Spin conditions in density-matrix bounds: the nitromethane radical anion (CH₃NO₂⁻) with C–N at 2.1 Å, (9e, 7o)

The model geometry is Cs, with these bond lengths in Å: C–N 1.45; each N–O 1.29; C–H1, C–H2 1.10; C–H3 1.11. Angles: O1–N–C 114°, H3–C–N 111°, H1–C–N 110°. Dihedrals: H3–C–N–O1 −75°, H1–C–N–O1 45°, H2–C–N–O1 165°. From there C–N is set to 2.1 Å, the pieces moving rigidly. H is the Coulomb Hamiltonian of 9 electrons in the 7 natural orbitals of a ²A′ CASSCF/cc-pVDZ solution, with 12 inner orbitals (7 a′, 5 a″) kept full. This finite model is defined by its integrals in double precision, and its lower bounds say nothing about the continuum.

Orbitals (Cs labels; main atomic weights):
1 (a′): π(N–O); O 2p 51%, N 2p 39%
2 (a′): σ(C–H3); H3 1s 42%, C 2p 37%
3 (a″): nonbonding; O 2p 99%
4 (a′): σ(C–N); N 2p 33%, C 2p 26%, O 2p 25%
5 (a′): σ*(C–N); C 2p 42%, N 2p 21%, O 2p 17%
6 (a′): π*(N–O); N 2p 48%, O 2p 34%
7 (a′): σ*(C–H3); H3 1s 51%, C 2p 34%

The determinant Φ with occupations |2222100⟩ and unpaired spins up lies at −243.5730 hartree. E is H's lowest doublet eigenvalue, in millihartree (mEh) from there, and −E will be called the correlation energy. How much does each way of imposing the spin tighten the lower bound, and can the bounds order the doublet and the quartet of this H?

Energy bounds are rounded outwards (lower ones down, upper ones up). The gaps and percentages that follow come from the printed numbers.

⟨H⟩ is linear in the one- and two-electron density matrices (the moments), so its minimum under conditions that every state obeys is a lower bound, here certified in interval arithmetic. The minimizing moments are called the optimum. With annihilators a, occupations n = a†a and their total N, ⟨B†B⟩ ≥ 0 for any linear combination B of monomials aa (D), a†a† (Q) or a†a (G). For aaa (T1) or a†aa (T2), the three-electron terms cancel in ⟨B†B + BB†⟩ ≥ 0. T2′ is ⟨B†B + CC†⟩ ≥ 0, where C is of type a†aa and B adds single annihilators to it.

Full CI (280 ²A′ functions) gives a state Ψ with the leading weights |2222100⟩ 0.907, |2221110⟩ 0.041, |2202120⟩ 0.011, |2022102⟩ 0.0068, |2220120⟩ 0.0063, |0222120⟩ 0.0060 and occupations 1.981, 1.979, 1.968, 1.932, 1.009, 0.111, 0.021. Ψ proves E ≤ −74.054 and is numerically exact, so a lower bound's gap to that is its own slack. The lowest quartet (⁴A′, led by |2221110⟩ 0.957, |1222110⟩ 0.027) is at most 97.006 and the lowest sextet (⁶A′, led by |2121111⟩ 0.915, |1221111⟩ 0.056) is at most 718.5.

With only ⟨X(N − 9)⟩ = 0, for X = 1 or a†a, every spin is admitted. ⟨X(S_z − 1/2)⟩ = 0 admits every S ≥ 1/2. ⟨S²⟩ = 3/4 can also be put on spin-averaged moments. One can also fix ⟨S²⟩ together with any S_z of the doublet. In the top component, S_z = 1/2, which is Ψ's and has 5 ↑ and 4 ↓ electrons, ⟨S₋S₊⟩ = 3/4 − 1/2×3/2 = 0, so ⟨XS₊⟩ = 0 as well.

Lower bounds on E, with gaps over the correlation energy:
imposed | moments | DQG | DQG+T1 | DQG+T1+T2′ | seconds | ⟨S²⟩ at DQG
no spin | 437 | −81.17 (9.6%) | −78.12 (5.5%) | −74.232 (0.24%) | 0.1/0.2/1.9 | 0.67
S², averaged | 437 | −80.38 (8.5%) | −77.50 (4.7%) | −74.223 (0.23%) | 0.1/0.2/1.7 | 0.75
S_z = 1/2 alone | 1,107 | −76.53 (3.3%) | −74.866 (1.1%) | −74.091 (0.050%) | 0.7/1.2/12 | 0.75
S², S_z = 1/2, S₊ | 1,107 | −76.45 (3.2%) | −74.838 (1.1%) | −74.089 (0.047%) | 1.1/1.8/14 | 0.75

The top component closes 62% of the averaged DQG gap.

Even in the top component, the DQG optimum violates T1, for example on orbitals 1 [π(N–O)], 2 [σ(C–H3)], 3 [nonbonding] and 7 [σ*(C–H3)]. Take B₁ = a₇↓a₃↑a₁↓ and B₂ = a₇↓a₃↑a₂↓ (braces are anticommutators).
rounded mean of | Ψ | DQG
{B₁†, B₁} = n₁↓n₃↑n₇↓ + (1−n₁↓)(1−n₃↑)(1−n₇↓) = 1 − n₁↓ − n₃↑ − n₇↓ + n₁↓n₃↑ + n₁↓n₇↓ + n₃↑n₇↓ | 0.0091 | 0.0084
{B₂†, B₂} = n₂↓n₃↑n₇↓ + (1−n₂↓)(1−n₃↑)(1−n₇↓) | 0.0010 | 0.0002
{B₁†, B₂} = [n₃↑n₇↓ − (1−n₃↑)(1−n₇↓)]a†₁↓a₂↓ = −(1 − n₃↑ − n₇↓)a†₁↓a₂↓ | −0.0027 | −0.0027
In the last column the cross term's size exceeds the Cauchy–Schwarz limit √(0.0084×0.0002) = 0.0013. For B = B₁ + 3B₂, ⟨B†B + BB†⟩ = 0.0084 + 9×0.0002 − 6×0.0027 = −0.0060, against 0.0019 in Ψ. Alone, this 2×2 block gains next to nothing.

There too, the DQG optimum violates T2, for example on orbitals 6 [π*(N–O)] and 7 [σ*(C–H3)]. For B = a†₇↓a₇↑a₆↑, {B†, B} = n₆↑n₇↑(1−n₇↓) + (1−n₆↑)(1−n₇↑)n₇↓ = n₇↓ + n₆↑n₇↑ − n₆↑n₇↓ − n₇↑n₇↓ has the mean 0.0004 in Ψ, but −0.0012 in that optimum. Alone, this inequality gains next to nothing.

With averaged moments, the DQG optimum violates T1, for example on orbitals 1 [π(N–O)], 2 [σ(C–H3)], 5 [σ*(C–N)] and 7 [σ*(C–H3)]. Take B₁ = a₇↑a₅↓a₁↑ and B₂ = a₇↑a₅↓a₂↑.
rounded mean of | averaged Ψ | DQG
{B₁†, B₁} = n₁↑n₅↓n₇↑ + (1−n₁↑)(1−n₅↓)(1−n₇↑) = 1 − n₁↑ − n₅↓ − n₇↑ + n₁↑n₅↓ + n₁↑n₇↑ + n₅↓n₇↑ | 0.0084 | 0.0062
{B₂†, B₂} = n₂↑n₅↓n₇↑ + (1−n₂↑)(1−n₅↓)(1−n₇↑) | 0.0013 | 0.0001
{B₁†, B₂} = [n₅↓n₇↑ − (1−n₅↓)(1−n₇↑)]a†₁↑a₂↑ = −(1 − n₅↓ − n₇↑)a†₁↑a₂↑ | −0.0026 | −0.0028
In the last column the cross term's size exceeds the Cauchy–Schwarz limit √(0.0062×0.0001) = 0.0008. For B = B₁ + 2B₂, ⟨B†B + BB†⟩ = 0.0062 + 4×0.0001 − 4×0.0028 = −0.0046, against 0.0032 in the averaged Ψ.

The quartet is bounded with averaged moments and ⟨S²⟩ = 15/4. With the top component's bounds and the two trial energies, that encloses its height above the doublet.
conditions | quartet ≥ | at least | at most
DQG | 90.92 | 90.92 − (−74.054) = 164.974 | 97.006 − (−76.45) = 173.456
DQG+T1 | 96.609 | 96.609 − (−74.054) = 170.663 | 97.006 − (−74.838) = 171.844
DQG+T1+T2′ | 96.968 | 96.968 − (−74.054) = 171.022 | 97.006 − (−74.089) = 171.095
DQG proves that the doublet is the lower of the two in these orbitals, and the last rung pins the splitting to a width of 0.073, or 0.043% of the trial energies' difference.